Two-dimensional He in a trap, antisymmetric: a lower bound from the local energy, built term by term

Electrons 1 and 2 move in the xy plane around a fixed nucleus of charge 2. Their distances from it are a and b, and from each other u, and ∇ acts on the coordinates of both. A harmonic trap of frequency 0.5 pulls both towards the nucleus. E is the lowest level with orbital angular momentum 0 whose spatial wave function is antisymmetric in 1 and 2 and even under y → −y. In atomic units
  H = −∇²/2 + V, with V = −2/a − 2/b + 1/u + a²/8 + b²/8.
A large variational calculation gives E ≈ −7.76215 (computed). The task is to prove a lower bound without a basis set.

Use Hylleraas's coordinates s = a + b, t = a − b and u. Let p = ab, and let c = (a² + b² − u²)/(2ab) be the cosine of the angle at the nucleus. So V = 1/u − 2s/p + s²/16 + t²/16, and the configurations are |t| ≤ u ≤ s. The lowest state is unique and has no nodes beyond those that its symmetry forces, so it is χ times a function of s, t and u that is even in t, where χ = st. As ∇²χ = 0, ∇²(χf) = χΔf, where Δf = ∇²f + 2∇χ·∇f/χ. Then
  |∇s|² = 2, |∇t|² = 2, |∇u|² = 2, ∇s·∇t = 0, ∇s·∇u = s(1 − c)/u, ∇t·∇u = t(1 + c)/u, Δs = 4/s + s/p, Δt = 4/t − t/p, Δu = 6/u.

The local energy of φ = χ exp(−S) is
  W = Hφ/φ = V + ΔS/2 − |∇S|²/2.
For any state ψ of this form, integration by parts gives ⟨ψ|H − W|ψ⟩ = ∫|∇ψ − ψ∇φ/φ|²/2 ≥ 0, so E ≥ inf W (Barta's inequality). Here S must be finite inside the region. It may have cusps, but no kink across a surface, which would add a delta function to W. W is concave in the coefficients of S, so optimizing them is a convex problem with one constraint for each configuration, and only a few constraints are active. Adding a multiple of f to S changes W at the rate Δf/2 − ∇S·∇f. It can raise the best bound by at most its coefficient times the sum of these rates, weighted by the active constraints' Lagrange multipliers. Limits are for ε → 0⁺. Where W diverges, the constraint is that its leading coefficient is not negative, and the rates are those of that coefficient. The rates use the printed coefficients. Multipliers and optimized values are only computed. The multipliers add up to 1, apart from those where W diverges, and negligible ones are left out. “Proved” means that W ≥ the bound, with its denominators cleared, was verified rigorously for all configurations by Bernstein subdivision. Proved bounds are rounded down, and the gaps and their percentages come from the bounds and E as printed.

Start with S = αs + βu + γ(a² + b²), for which
  W = 2α/s + (3β + 1)/u + 4γ − β² + 2γa/s + 2γa/t + 2γb/s − 2γb/t + (α − 4)s/(2p) + s²/16 + t²/16 − (α + γa + γb)² − (γa − γb)² − βs(1 − c)(α + γa + γb)/u − βt(1 + c)(γa − γb)/u.
With γ = −0.25, β = −0.007 and α = 4, E ≥ −9.54 is proved, which leaves a gap of 1.8 to the computed E.
At the optimum, the active constraints are:
  (1) s = 2.13, t = 2.01, u = 2.01 (in line on the same side of the nucleus): multiplier 0.69
  (2) s = 2.1, t = 0.1, u = 2.1 (in line on opposite sides of the nucleus): multiplier 0.31
  (3) s = 1/ε, t = 0, u = 1/ε (both far away, in line on opposite sides of the nucleus): ε²W → 1/16 − γ², multiplier 11
Constraint (1) lies on u = t, where
  W = 2α/s + γ(s + t)/s + γ(s − t)/s + (3β + 1)/t + γ(s + t)/t − γ(s − t)/t + 4γ + s²/16 + t²/16 + 2(α − 4)s/(s² − t²) − (α + 0.5γ(s + t) + 0.5γ(s − t))² − (β + 0.5γ(s + t) − 0.5γ(s − t))².

Each new term comes from a scan of simple ones, with constants sized from the variational wave function. Every candidate in turn is added, with all the coefficients roughly optimized, and one is picked by how much of the gap it closes, with a penalty for a long Δf. The other candidates shown are sampled afterwards, favouring those that gain, but leaving out any that beat it or nearly tie. Pairs of the candidates shown are tried too, though some may be skipped. A pair is kept only if it looks clearly better than those tried that include the term picked and have no tiny coefficient. The search also tries dropping a term that it added earlier, or changing any constant in it. These tries are reported only when they are adopted.

Round 1. About 90 candidates are tried for a term δf, including these:
  f = t²u/(5 + s)³, Δf = 2t²(5 + 2c)/(u(5 + s)³) + 12u/(5 + s)³ − 2t²u/(p(5 + s)³) + 6st²(c − 1)/(u(5 + s)⁴) − 12t²u/(s(5 + s)⁴) − 3st²u/(p(5 + s)⁴) + 24t²u/(5 + s)⁵.
  f = t²/(1 + s + u), Δf = 12/(1 + s + u) − 2t²/(p(1 + s + u)) − 4t²/(s(1 + s + u)²) − 2t²(5 + 2c)/(u(1 + s + u)²) − st²/(p(1 + s + u)²) + 4st²(1 − c)/(u(1 + s + u)³) + 8t²/(1 + s + u)³.
  f = t²/(s + u), Δf = 12/(s + u) − 2t²/(p(s + u)) − 4t²/(s(s + u)²) − 2t²(5 + 2c)/(u(s + u)²) − st²/(p(s + u)²) + 4st²(1 − c)/(u(s + u)³) + 8t²/(s + u)³.
  f = t²/(0.5 + u), Δf = 12/(0.5 + u) − 2t²/(p(0.5 + u)) − 2t²(5 + 2c)/(u(0.5 + u)²) + 4t²/(0.5 + u)³.
  f = su, Δf = 2s(4 − c)/u + 4u/s + su/p.
With all the coefficients optimized again:
  f | rates at (1), (2), (3) | weighted sum | best δ | bound
  t²u/(5 + s)³ | −0.093, 0.035, 0 | −0.053 | no gain (meaning under about 1% of what is left to gain)
  t²/(1 + s + u) | −5.3, 1.2, 0 | −3.3 | −0.023 | −9.47
  t²/(s + u) | −6.9, 1.4, 0 | −4.3 | −0.91 | −8.41
  t²/(0.5 + u) | −11, 2.3, 0 | −6.9 | −0.016 | −9.45
  su | 11, −20, 1 | 12 | no gain
Keep t²/(s + u), so that S = αs + βu + γ(a² + b²) + δt²/(s + u).
With δ = −0.9, γ = −0.08, β = −0.27 and α = 2.95, E ≥ −8.42 is proved, which leaves a gap of 0.66.
At the optimum, the active constraints are:
  (1) s = 1.78, t = 1.63, u = 1.78 (in line on opposite sides of the nucleus): multiplier 0.54
  (2) s = 2.09, t = 1.63, u = 1.63 (in line on the same side of the nucleus): multiplier 0.44
  (3) s = 0.65, t = 0, u = 0.13 (23° apart as seen from the nucleus): multiplier 0.02
Constraint (1) lies on s = u, where
  W = −δt²/(4u³) + γ(t + u)/t − γ(u − t)/t + (2α + 3β + 3δ + 1)/u + γ(t + u)/u + γ(u − t)/u + 4γ + t²/16 + u²/16 − 5δt²/(2u(u² − t²)) + 2(α − 4)u/(u² − t²) − (α + β + 0.5γ(t + u) + 0.5γ(u − t) − 0.5δt²/u²)² − (0.5γ(t + u) − 0.5γ(u − t) + δt/u)².

Round 2. About 90 candidates are tried for a term ηf, including these:
  f = u²/(2 + s)³, Δf = 16/(2 + s)³ − 12s(1 − c)/(2 + s)⁴ − 12u²/(s(2 + s)⁴) − 3su²/(p(2 + s)⁴) + 24u²/(2 + s)⁵.
  f = t²/(10 + s + u), Δf = 12/(10 + s + u) − 2t²/(p(10 + s + u)) − 4t²/(s(10 + s + u)²) − 2t²(5 + 2c)/(u(10 + s + u)²) − st²/(p(10 + s + u)²) + 4st²(1 − c)/(u(10 + s + u)³) + 8t²/(10 + s + u)³.
  f = st²/(s² + t²), Δf = 4(3s² − t²)(s² + st − t²)(s² − st − t²)/(s(s² + t²)²(s² − t²)).
  f = t²/(5 + t²), Δf = 12/(5 + t²) − 2t²/(p(5 + t²)) − 28t²/(5 + t²)² + 2t⁴/(p(5 + t²)²) + 16t⁴/(5 + t²)³.
  f = u³/s², Δf = 6u(3 + 2c)/s² + 4u³/s⁴ − 2u³/(s²p).
  f = t²u/(0.5 + s)², Δf = 2t²(5 + 2c)/(u(0.5 + s)²) + 12u/(0.5 + s)² − 2t²u/(p(0.5 + s)²) + 4st²(c − 1)/(u(0.5 + s)³) − 8t²u/(s(0.5 + s)³) − 2st²u/(p(0.5 + s)³) + 12t²u/(0.5 + s)⁴.
With all the coefficients optimized again:
  f | rates at (1), (2), (3) | weighted sum | best η | bound
  u²/(2 + s)³ | −0.40, 0.31, 0.42 | −0.071 | −0.47 | −8.39
  t²/(10 + s + u) | −0.59, 0.42, 0.56 | −0.12 | −0.36 | −8.38
  st²/(s² + t²) | −2.3, 0.74, 9.2 | −0.73 | −0.30 | −8.30
  t²/(5 + t²) | −0.97, 0.31, 1.2 | −0.36 | −0.35 | −8.31
  u³/s² | −17, 13, 4.5 | −3.4 | −0.0060 | −8.39
  t²u/(0.5 + s)² | −6.7, 5.9, 0.59 | −1.0 | −0.023 | −8.40
Keep st²/(s² + t²), so that S = αs + βu + γ(a² + b²) + δt²/(s + u) + ηst²/(s² + t²).
With η = −0.3, δ = −0.6, γ = −0.18, β = −0.16 and α = 3.13, E ≥ −8.31 is proved, which leaves a gap of 0.55.
At the optimum, the active constraints are:
  (1) s = 1.91, t = 1.77, u = 1.91 (in line on opposite sides of the nucleus): multiplier 0.52
  (2) s = 1.8, t = 0.9, u = 0.921 (14° apart as seen from the nucleus): multiplier 0.42
  (3) s = 1.1, t = 0, u = 0.5 (54° apart as seen from the nucleus): multiplier 0.06

Round 3. About 90 candidates are tried for a term ζf, including these:
  f = t²/s, Δf = 12/s − 3t²/(sp).
  f = u/(5 + s)², Δf = 6/(u(5 + s)²) − 4s(1 − c)/(u(5 + s)³) − 8u/(s(5 + s)³) − 2su/(p(5 + s)³) + 12u/(5 + s)⁴.
  f = u/(2 + s)², Δf = 6/(u(2 + s)²) − 4s(1 − c)/(u(2 + s)³) − 8u/(s(2 + s)³) − 2su/(p(2 + s)³) + 12u/(2 + s)⁴.
  f = u³/s².
  f = u³/(2 + s)³, Δf = 30u/(2 + s)³ − 18su(1 − c)/(2 + s)⁴ − 12u³/(s(2 + s)⁴) − 3su³/(p(2 + s)⁴) + 24u³/(2 + s)⁵.
  f = ln(1 + s²), Δf = 12/(1 + s²) + 2s²/(p(1 + s²)) − 8s²/(1 + s²)².
With all the coefficients optimized again:
  f | rates at (1), (2), (3) | weighted sum | best ζ | bound
  t²/s | −7.2, 5.4, 5.5 | −1.1 | −0.12 | −8.19
  u/(5 + s)² | −0.126, 0.123, 0.102 | −0.0077 | −3.1 | −8.28
  u/(2 + s)² | −0.465, 0.459, 0.422 | −0.024 | −0.43 | −8.29
  u³/s² | −18, 6.7, 4.6 | −6.3 | −0.018 | −8.22
  u³/(2 + s)³ | −1.0, 0.36, 0.18 | −0.36 | −0.34 | −8.22
  ln(1 + s²) | 2.0, −3.0, −2.2 | −0.35 | −0.34 | −8.24
Keep t²/s, so that S = αs + βu + γ(a² + b²) + δt²/(s + u) + ηst²/(s² + t²) + ζt²/s.
With ζ = −0.12, η = −0.4, δ = −0.36, γ = −0.1, β = −0.11 and α = 3.015, E ≥ −8.21 is proved, which leaves a gap of 0.45.
At the optimum, the active constraints are:
  (1) s = 2.1, t = 1.78, u = 1.83 (45° apart as seen from the nucleus): multiplier 0.52
  (2) s = 2, t = 1.86, u = 2 (in line on opposite sides of the nucleus): multiplier 0.35
  (3) s = 0.8, t = 0, u = 0.54 (85° apart as seen from the nucleus): multiplier 0.13

Round 4. About 90 candidates are tried for a term κf, including these:
  f = su²/(20 + s² + t²).
  f = t⁴/(0.5 + s)⁴, Δf = 40t²/(0.5 + s)⁴ − 4t⁴/(p(0.5 + s)⁴) − 16t⁴/(s(0.5 + s)⁵) − 4st⁴/(p(0.5 + s)⁵) + 40t⁴/(0.5 + s)⁶.
  f = su²/(2 + s² + t²).
  f = ln(2 + t²), Δf = 12/(2 + t²) − 2t²/(p(2 + t²)) − 8t²/(2 + t²)².
One more from the sample is left out, because its weighted sum of rates is unreliable.
With all the coefficients optimized again:
  f | rates at (1), (2), (3) | weighted sum | best κ | bound
  su²/(20 + s² + t²) | 0.56, −0.60, 0.20 | 0.11 | 0.19 | −8.17
  t⁴/(0.5 + s)⁴ | 2.1, −1.7, 0 | 0.50 | 0.24 | −8.12
  su²/(2 + s² + t²) | 1.5, −1.9, 1.1 | 0.26 | 0.087 | −8.17
  ln(2 + t²) | 0.044, −2.8, 3 | −0.57 | −0.068 | −8.16
Keep t⁴/(0.5 + s)⁴, so that S = αs + βu + γ(a² + b²) + δt²/(s + u) + ηst²/(s² + t²) + ζt²/s + κt⁴/(0.5 + s)⁴.
With κ = 0.24, ζ = −0.3, η = −0.2, δ = −0.38, γ = −0.1, β = −0.1 and α = 2.89, E ≥ −8.14 is proved, which leaves a gap of 0.38.
At the optimum, the active constraints are:
  (1) s = 1.97, t = 1.55, u = 1.69 (67° apart as seen from the nucleus): multiplier 0.78
  (2) s = 1.93, t = 1.76, u = 1.93 (in line on opposite sides of the nucleus): multiplier 0.19
  (3) s = 0.3, t = 0, u = 0.3 (in line on opposite sides of the nucleus): multiplier 0.03
  (4) s = 2 + ε, t = 2, u = 2 (electron 2 at the nucleus, in line on the same side of the nucleus): εW → α − 5δ/4 − 3ζ − η/2 − 4608κ/3125 − 4, multiplier 1.2

Round 5. About 55 candidates are tried for a term νf, including these:
  f = u²/(5 + s), Δf = 16/(5 + s) − 4s(1 − c)/(5 + s)² − 4u²/(s(5 + s)²) − su²/(p(5 + s)²) + 4u²/(5 + s)³.
  f = t²/(0.5 + s)³, Δf = 12/(0.5 + s)³ − 2t²/(p(0.5 + s)³) − 12t²/(s(0.5 + s)⁴) − 3st²/(p(0.5 + s)⁴) + 24t²/(0.5 + s)⁵.
  f = t²u/s, Δf = 2t²(4 + 3c)/(su) + 12u/s − 3t²u/(sp).
  f = ln(2 + t²).
  f = u³/(0.5 + s)³, Δf = 30u/(0.5 + s)³ − 18su(1 − c)/(0.5 + s)⁴ − 12u³/(s(0.5 + s)⁴) − 3su³/(p(0.5 + s)⁴) + 24u³/(0.5 + s)⁵.
  f = t²/(0.5 + s)², Δf = 12/(0.5 + s)² − 2t²/(p(0.5 + s)²) − 8t²/(s(0.5 + s)³) − 2st²/(p(0.5 + s)³) + 12t²/(0.5 + s)⁴.
With all the coefficients optimized again:
  f | rates at (1), (2), (3), (4) | weighted sum | best ν | bound
  u²/(5 + s) | 0.86, −2.3, 0.82, −0.082 | 0.16 | 0.076 | −8.11
  t²/(0.5 + s)³ | 1.1, −0.38, 12, −0.56 | 0.47 | 0.032 | −8.11
  t²u/s | 11, −16, 6, −6 | −1.5 | no gain
  ln(2 + t²) | 0.79, −1.8, 3, −0.67 | −0.44 | −0.47 | −7.97
  u³/(0.5 + s)³ | 2.2, −4.3, 1.4, −0.61 | 0.21 | no gain
  t²/(0.5 + s)² | 1.99, −1.17, 9.38, −1.15 | 0.23 | no gain
Keep ln(2 + t²), so that S = αs + βu + γ(a² + b²) + δt²/(s + u) + ηst²/(s² + t²) + ζt²/s + κt⁴/(0.5 + s)⁴ + ν ln(2 + t²).
With ν = −0.47, κ = 0.3, ζ = −0.48, η = 0.02, δ = −0.12, γ = 0.05, β = −0.04 and α = 2.566, E ≥ −7.98 is proved, which leaves a gap of 0.22.

In all, S = 2.566s − 0.04u + 0.05(a² + b²) − 0.12t²/(s + u) + 0.02st²/(s² + t²) − 0.48t²/s + 0.3t⁴/(0.5 + s)⁴ − 0.47 ln(2 + t²)
gives E ≥ −7.98. The gap is 12% of the first one. Optimized, all the terms give −7.97, and leaving out one that was added earlier would give:
  without t²/(s + u): −7.99
  without st²/(s² + t²): −7.97
  without t²/s: −8.29
  without t⁴/(0.5 + s)⁴: −8.16